Bottom of the lowest band, from local energies, in a hexagonal lattice with plane group p6

A particle in the infinite continuum has H = −∇² + V, where

V = −0.3 C₁ − 0.1 C₂ + 0.1 C₃
C₁ = cos x + cos y + cos(x − y)
C₂ = cos(3x − 2y) + cos(2x + y) + cos(x − 3y)
C₃ = cos 3x + cos 3y + cos(3x − 3y)

The coordinates are the phases bᵢ·r of the cell's reciprocal basis, so ∇² = ∂x² + ∂x∂y + ∂y², with energies in units of ħ²b₁²/2m. Reciprocal vectors G = (h, j) have integer entries, and |G|² = h² + hj + j². Bound the least energy E₀, which is measured from V's mean.

Bounds are rounded outwards (lower ones down, upper ones up). Percentages come from the printed numbers.

Term by term V ≥ −(0.3×3 + 0.1×3 + 0.1×3) = −1.5, and subdividing the cell proves V ≥ v = −0.901. To improve on E₀ ≥ −0.901, write H = (∇ + ∇S)†·(∇ + ∇S) + ε, with S real and periodic. Here ε = V + ∇²S − |∇S|² is the local energy of exp(−S). The first term is nonnegative and annihilates exp(−S), so min ε ≤ E₀ ≤ max ε (Barta).

Build S from C₁, C₂ and C₃. Each symmetrized wave C below has −∇²C = tC, so its coefficient in ∇Cᵢ·∇Cⱼ is that in CᵢCⱼ times (tᵢ + tⱼ − t)/2.

wave | t | size at most
C₁ | 1 | 3
C₂ | 7 | 3
C₃ | 9 | 3
C₄ = cos(2x − y) + cos(x − 2y) + cos(x + y) | 3 | 3
C₅ = cos 2x + cos 2y + cos(2x − 2y) | 4 | 3
C₆ = cos(3x − y) + cos(2x − 3y) + cos(x + 2y) | 7 | 3
C₇ = cos(4x − 2y) + cos(2x − 4y) + cos(2x + 2y) | 12 | 3
C₈ = cos(4x − y) + cos(3x − 4y) + cos(x + 3y) | 13 | 3
C₉ = cos(4x − 3y) + cos(3x + y) + cos(x − 4y) | 13 | 3
C₁₀ = cos 4x + cos 4y + cos(4x − 4y) | 16 | 3
C₁₁ = cos(5x − 2y) + cos(3x − 5y) + cos(2x + 3y) | 19 | 3
C₁₂ = cos(5x − y) + cos(4x − 5y) + cos(x + 4y) | 21 | 3
C₁₃ = cos(6x − 3y) + cos(3x − 6y) + cos(3x + 3y) | 27 | 3
C₁₄ = cos(6x − 2y) + cos(4x − 6y) + cos(2x + 4y) | 28 | 3
C₁₅ = cos(6x − 4y) + cos(4x + 2y) + cos(2x − 6y) | 28 | 3
C₁₆ = cos(6x − 5y) + cos(5x + y) + cos(x − 6y) | 31 | 3
C₁₇ = cos 6x + cos 6y + cos(6x − 6y) | 36 | 3

C₁² = 3/2 + C₁ + C₄ + (1/2) C₅, so |∇C₁|² = 3/2 + (1/2) C₁ − (1/2) C₄ − (1/2) C₅
C₁C₂ = (1/2) C₄ + (1/2) C₅ + (1/2) C₆ + (1/2) C₃ + (1/2) C₇ + (1/2) C₉, so ∇C₁·∇C₂ = (5/4) C₄ + C₅ + (1/4) C₆ − (1/4) C₃ − C₇ − (5/4) C₉
C₁C₃ = (1/2) C₅ + (1/2) C₆ + (1/2) C₂ + (1/2) C₈ + (1/2) C₉ + (1/2) C₁₀, so ∇C₁·∇C₃ = (3/2) C₅ + (3/4) C₆ + (3/4) C₂ − (3/4) C₈ − (3/4) C₉ − (3/2) C₁₀
C₂² = 3/2 + C₂ + C₁₂ + (1/2) C₁₅, so |∇C₂|² = 21/2 + (7/2) C₂ − (7/2) C₁₂ − (7/2) C₁₅
C₂C₃ = (1/2) C₁ + (1/2) C₅ + (1/2) C₉ + (1/2) C₁₁ + (1/2) C₁₄ + (1/2) C₁₆, so ∇C₂·∇C₃ = (15/4) C₁ + 3 C₅ + (3/4) C₉ − (3/4) C₁₁ − 3 C₁₄ − (15/4) C₁₆
C₃² = 3/2 + C₃ + C₁₃ + (1/2) C₁₇, so |∇C₃|² = 27/2 + (9/2) C₃ − (9/2) C₁₃ − (9/2) C₁₇

For S = s₁C₁ + s₂C₂ + s₃C₃, ε has mean −1.5 s₁² − 10.5 s₂² − 13.5 s₃², and its terms include C₁ times −0.3 − s₁ − 0.5 s₁² − 7.5 s₂s₃, C₂ times −0.1 − 7 s₂ − 1.5 s₁s₃ − 3.5 s₂² and C₃ times 0.1 − 9 s₃ + 0.5 s₁s₂ − 4.5 s₃².

The coefficients −0.3, −1/70 and 1/90 would make ∇²S cancel V. Tuned for a term-by-term estimate, S = −0.23 C₁ − 0.014 C₂ + 0.011 C₃ gives
ε = −0.0830415 − 0.095295 C₁ + 0.001109 C₂ + 0.0020655 C₃ + 0.0184 C₄ + 0.028524 C₅ + 0.002185 C₆ + 0.00644 C₇ − 0.003795 C₈ + 0.004486 C₉ − 0.00759 C₁₀ − 0.000231 C₁₁ + 0.000686 C₁₂ + 0.0005445 C₁₃ − 0.000924 C₁₄ + 0.000686 C₁₅ − 0.001155 C₁₆ + 0.0005445 C₁₇.
The waves add up to at most 0.5240 in size, so E₀ ≥ −0.608.

Tuned for the true minimum, S = −0.25 C₁ − 0.009 C₂ + 0.01 C₃ gives
ε = −0.0959505 − 0.080575 C₁ − 0.0335335 C₂ + 0.010675 C₃ + 0.025625 C₄ + 0.03479 C₅ + 0.002625 C₆ + 0.0045 C₇ − 0.00375 C₈ + 0.00201 C₉ − 0.0075 C₁₀ − 0.000135 C₁₁ + 0.0002835 C₁₂ + 0.00045 C₁₃ − 0.00054 C₁₄ + 0.0002835 C₁₅ − 0.000675 C₁₆ + 0.00045 C₁₇.
At (0, 0), ε ≈ −0.231, and subdivision proves −0.239 ≤ ε ≤ 0.17 everywhere.

Since min ε is concave in S, it can be maximized numerically, and then proved by subdivision. The listed waves join S in order of their terms' sizes in the last ε above. The shortfall is measured from the upper end of −0.1671684 ≤ E₀ ≤ −0.1671683, which Ritz's method and a Schur complement give in 438 fully symmetric functions (the ground state is positive, so it has that symmetry).

waves in S | rounded coefficients of C₁, C₂, C₃ | E₀ ≥ | relative shortfall | time
C₁, C₂ and C₃ | −0.25, −0.008, 0.010 | −0.2368 | 42% | 31 ms
+ C₄, C₅ | −0.31, −0.014, 0.009 | −0.1869 | 12% | 49 ms
+ C₇, C₈, C₁₀ | −0.31, −0.014, 0.010 | −0.1789 | 7.0% | 0.1 s
+ C₆, C₉, C₁₃, C₁₄, C₁₆ | −0.32, −0.015, 0.010 | −0.1714 | 2.5% | 0.2 s
+ C₁₁, C₁₂, C₁₅, C₁₇ | −0.32, −0.015, 0.010 | −0.1694 | 1.3% | 0.7 s
+ 17 more from the previous row's ε | −0.33, −0.015, 0.010 | −0.167220 | 0.031% | 3.3 s

Add one wave to C₁, C₂ and C₃ and optimize again, for six of the 14 others. C₄ with a rounded coefficient of 0.013 gives E₀ ≥ −0.2163 (removing 29% of the shortfall), C₅ with 0.016 gives −0.1955 (59%), C₆ with 0.0014 gives −0.2299 (9.9%), C₈ with 0.00030 gives −0.2348 (2.9%) and C₁₀ with −0.00083 gives −0.2265 (15%). C₇ removes little or nothing.

Second-order perturbation theory gives −0.3²×(3/2)/1 − 0.1²×(3/2)/7 − 0.1²×(3/2)/9 ≈ −0.1388, which is provably too high, by about 17% of |E₀|.